Temple's bound as a function of the coupling for a quadratic-plus-quartic potential in two dimensions

(a) A particle in two dimensions has H = −∇² + V with V = 4r² + gP and P = r⁴ (ħ²/2m = 1). E₀ is its lowest energy. Enclose E₀ by explicit functions of a small g ≥ 0.
(b) E₀ is its lowest energy with angular momentum ℓ = 1. The rest is as in (a).
(c) E₀ is its lowest energy with angular momentum ℓ = 2. The rest is as in (a).

Bounds are rounded outwards (lower ones down, upper ones up). Percentage gaps come from the rounded numbers as printed.

(a) The ground state has no node, so work among radial states. Here ∇²ψ = ψ″ + ψ′/r, with weight r.

At g = 0, φ = e^(−r²) has energy 4 and the next level is 12. As P ≥ 0, the next level stays at or above 12. Averaging over the normalized φ², ⟨rⁿ⁺²⟩/⟨rⁿ⟩ = (n + 2)/4, so ⟨r²⟩ = 1/2, ⟨r⁴⟩ = 1/2, ⟨r⁶⟩ = 3/4, ⟨r⁸⟩ = 3/2, ⟨r¹⁰⟩ = 15/4, ⟨r¹²⟩ = 45/4, ⟨r¹⁴⟩ = 315/8 and ⟨r¹⁶⟩ = 315/2. Then
  ⟨P⟩ = ⟨r⁴⟩ = 1/2
  ⟨P²⟩ = ⟨r⁸⟩ = 3/2
so for g < 16, Temple's inequality puts E₀ between η = 4 + g/2 and η − (5/4)g²/(8 − g/2).

The state ψ = (1 + gh)φ with h = −r⁴/16 − r²/8 + 3/32 has ⟨h⟩ = 0 and cancels the first order, leaving (H − η)ψ = g²Rφ with R = (P − 1/2)h = −r⁸/16 − r⁶/8 + r⁴/8 + r²/16 − 3/64. Here
  ⟨h²⟩ = ⟨r⁸/256 + r⁶/64 + r⁴/256 − 3r²/128 + 9/1024⟩ = 3/512 + 3/256 + 1/512 − 3/256 + 9/1024 = 17/1024
  ⟨R⟩ = ⟨−r⁸/16 − r⁶/8 + r⁴/8 + r²/16 − 3/64⟩ = −3/32 − 3/32 + 1/16 + 1/32 − 3/64 = −9/64
  ⟨hR⟩ = ⟨r¹²/256 + r¹⁰/64 + r⁸/512 − r⁶/32 + 7r⁴/1024 + 3r²/256 − 9/2048⟩ = 45/1024 + 15/256 + 3/1024 − 3/128 + 7/2048 + 3/512 − 9/2048 = 89/1024
  ⟨R²⟩ = ⟨r¹⁶/256 + r¹⁴/64 − 5r¹⁰/128 + 3r⁸/512 + 7r⁶/256 − r⁴/128 − 3r²/512 + 9/4096⟩ = 315/512 + 315/512 − 75/512 + 9/1024 + 21/1024 − 1/256 − 3/1024 + 9/4096 = 4541/4096
So the squared norm is N = 1 + 17g²/1024, and the form of H − η is q = 89g³/1024 − 9g²/64. With Δ = 8 − g/2, Temple's inequality reads (Δq − g⁴⟨R²⟩)/(ΔN − q) ≤ E₀ − η ≤ q/N while ΔN > q, that is
  (−9g²/8 + 49g³/64 − 4719g⁴/4096)/(8 − g/2 + 35g²/128 − 195g³/2048) ≤ E₀ − η ≤ (89g³/1024 − 9g²/64)/(1 + 17g²/1024)
Both sides start with the second-order term −9g²/64.

The earlier formula gives the better lower bound at g = 1. At three couplings, the best bounds on E₀ and their gap as a share of the second-order term are
g | lower | upper | numerical (uncertified) | size of that term | gap
1/5 | 4.094852 | 4.095074 | 4.094969 | 0.00563 | 3.9%
1/2 | 4.2170 | 4.2259 | 4.2226 | 0.0352 | 25%
1 | 4.333 | 4.448 | 4.408 | 0.141 | 82%

(b) Writing ψ = re^(iθ)f(r) makes f a radial function in 4 dimensions, with ∇²f = f″ + 3f′/r and weight r³.

At g = 0, φ = e^(−r²) has energy 8 and the next level is 16. As P ≥ 0, the next level stays at or above 16. Averaging over the normalized φ², ⟨rⁿ⁺²⟩/⟨rⁿ⟩ = (n + 4)/4, so ⟨r²⟩ = 1, ⟨r⁴⟩ = 3/2, ⟨r⁶⟩ = 3, ⟨r⁸⟩ = 15/2, ⟨r¹⁰⟩ = 45/2, ⟨r¹²⟩ = 315/4, ⟨r¹⁴⟩ = 315 and ⟨r¹⁶⟩ = 2835/2. Then
  ⟨P⟩ = ⟨r⁴⟩ = 3/2
  ⟨P²⟩ = ⟨r⁸⟩ = 15/2
so for g < 16/3, Temple's inequality puts E₀ between η = 8 + 3g/2 and η − (21/4)g²/(8 − 3g/2).

The state f = (1 + gh)φ with h = −r⁴/16 − 3r²/16 + 9/32 has ⟨h⟩ = 0 and cancels the first order, leaving (H − η)f = g²Rφ with R = (P − 3/2)h = −r⁸/16 − 3r⁶/16 + 3r⁴/8 + 9r²/32 − 27/64. Here
  ⟨h²⟩ = ⟨r⁸/256 + 3r⁶/128 − 27r²/256 + 81/1024⟩ = 15/512 + 9/128 − 27/256 + 81/1024 = 75/1024
  ⟨R⟩ = ⟨−r⁸/16 − 3r⁶/16 + 3r⁴/8 + 9r²/32 − 27/64⟩ = −15/32 − 9/16 + 9/16 + 9/32 − 27/64 = −39/64
  ⟨hR⟩ = ⟨r¹²/256 + 3r¹⁰/128 − 3r⁸/512 − 9r⁶/64 + 81r⁴/1024 + 81r²/512 − 243/2048⟩ = 315/1024 + 135/256 − 45/1024 − 27/64 + 243/2048 + 81/512 − 243/2048 = 135/256
  ⟨R²⟩ = ⟨r¹⁶/256 + 3r¹⁴/128 − 3r¹²/256 − 45r¹⁰/256 + 45r⁸/512 + 189r⁶/512 − 243r⁴/1024 − 243r²/1024 + 729/4096⟩ = 2835/512 + 945/128 − 945/1024 − 2025/512 + 675/1024 + 567/512 − 729/2048 − 243/1024 + 729/4096 = 38475/4096
So the squared norm is N = 1 + 75g²/1024, and the form of H − η is q = 135g³/256 − 39g²/64. With Δ = 8 − 3g/2, Temple's inequality reads (Δq − g⁴⟨R²⟩)/(ΔN − q) ≤ E₀ − η ≤ q/N while ΔN > q, that is
  (−39g²/8 + 657g³/128 − 41715g⁴/4096)/(8 − 3g/2 + 153g²/128 − 1305g³/2048) ≤ E₀ − η ≤ (135g³/256 − 39g²/64)/(1 + 75g²/1024)
Both sides start with the second-order term −39g²/64.

The earlier formula gives the better lower bound at g = 2/3. At three couplings, the best bounds on E₀ and their gap as a share of the second-order term are
g | lower | upper | numerical (uncertified) | size of that term | gap
1/7 | 8.20291 | 8.20341 | 8.20317 | 0.0124 | 4.0%
1/3 | 8.4372 | 8.4523 | 8.4465 | 0.0677 | 22%
2/3 | 8.666 | 8.890 | 8.820 | 0.271 | 83%

(c) Writing ψ = r²e^(2iθ)f(r) makes f a radial function in 6 dimensions, with ∇²f = f″ + 5f′/r and weight r⁵.

At g = 0, φ = e^(−r²) has energy 12 and the next level is 20. As P ≥ 0, the next level stays at or above 20. Averaging over the normalized φ², ⟨rⁿ⁺²⟩/⟨rⁿ⟩ = (n + 6)/4, so ⟨r²⟩ = 3/2, ⟨r⁴⟩ = 3, ⟨r⁶⟩ = 15/2, ⟨r⁸⟩ = 45/2, ⟨r¹⁰⟩ = 315/4, ⟨r¹²⟩ = 315, ⟨r¹⁴⟩ = 2835/2 and ⟨r¹⁶⟩ = 14175/2. Then
  ⟨P⟩ = ⟨r⁴⟩ = 3
  ⟨P²⟩ = ⟨r⁸⟩ = 45/2
so for g < 8/3, Temple's inequality puts E₀ between η = 12 + 3g and η − (27/2)g²/(8 − 3g).

The state f = (1 + gh)φ with h = −r⁴/16 − r²/4 + 9/16 has ⟨h⟩ = 0 and cancels the first order, leaving (H − η)f = g²Rφ with R = (P − 3)h = −r⁸/16 − r⁶/4 + 3r⁴/4 + 3r²/4 − 27/16. Here
  ⟨h²⟩ = ⟨r⁸/256 + r⁶/32 − r⁴/128 − 9r²/32 + 81/256⟩ = 45/512 + 15/64 − 3/128 − 27/64 + 81/256 = 99/512
  ⟨R⟩ = ⟨−r⁸/16 − r⁶/4 + 3r⁴/4 + 3r²/4 − 27/16⟩ = −45/32 − 15/8 + 9/4 + 9/8 − 27/16 = −51/32
  ⟨hR⟩ = ⟨r¹²/256 + r¹⁰/32 − 5r⁸/256 − 3r⁶/8 + 87r⁴/256 + 27r²/32 − 243/256⟩ = 315/256 + 315/128 − 225/512 − 45/16 + 261/256 + 81/64 − 243/256 = 909/512
  ⟨R²⟩ = ⟨r¹⁶/256 + r¹⁴/32 − r¹²/32 − 15r¹⁰/32 + 51r⁸/128 + 63r⁶/32 − 63r⁴/32 − 81r²/32 + 729/256⟩ = 14175/512 + 2835/64 − 315/32 − 4725/128 + 2295/256 + 945/64 − 189/32 − 243/64 + 729/256 = 21555/512
So the squared norm is N = 1 + 99g²/512, and the form of H − η is q = 909g³/512 − 51g²/32. With Δ = 8 − 3g, Temple's inequality reads (Δq − g⁴⟨R²⟩)/(ΔN − q) ≤ E₀ − η ≤ q/N while ΔN > q, that is
  (−51g²/4 + 1215g³/64 − 12141g⁴/256)/(8 − 3g + 201g²/64 − 603g³/256) ≤ E₀ − η ≤ (909g³/512 − 51g²/32)/(1 + 99g²/512)
Both sides start with the second-order term −51g²/32.

The earlier formula gives the better lower bound at g = 1/2. At three couplings, the best bounds on E₀ and their gap as a share of the second-order term are
g | lower | upper | numerical (uncertified) | size of that term | gap
1/9 | 12.31533 | 12.31614 | 12.31575 | 0.0197 | 4.1%
1/4 | 12.6574 | 12.6790 | 12.6708 | 0.0996 | 22%
1/2 | 12.98 | 13.34 | 13.23 | 0.398 | 90%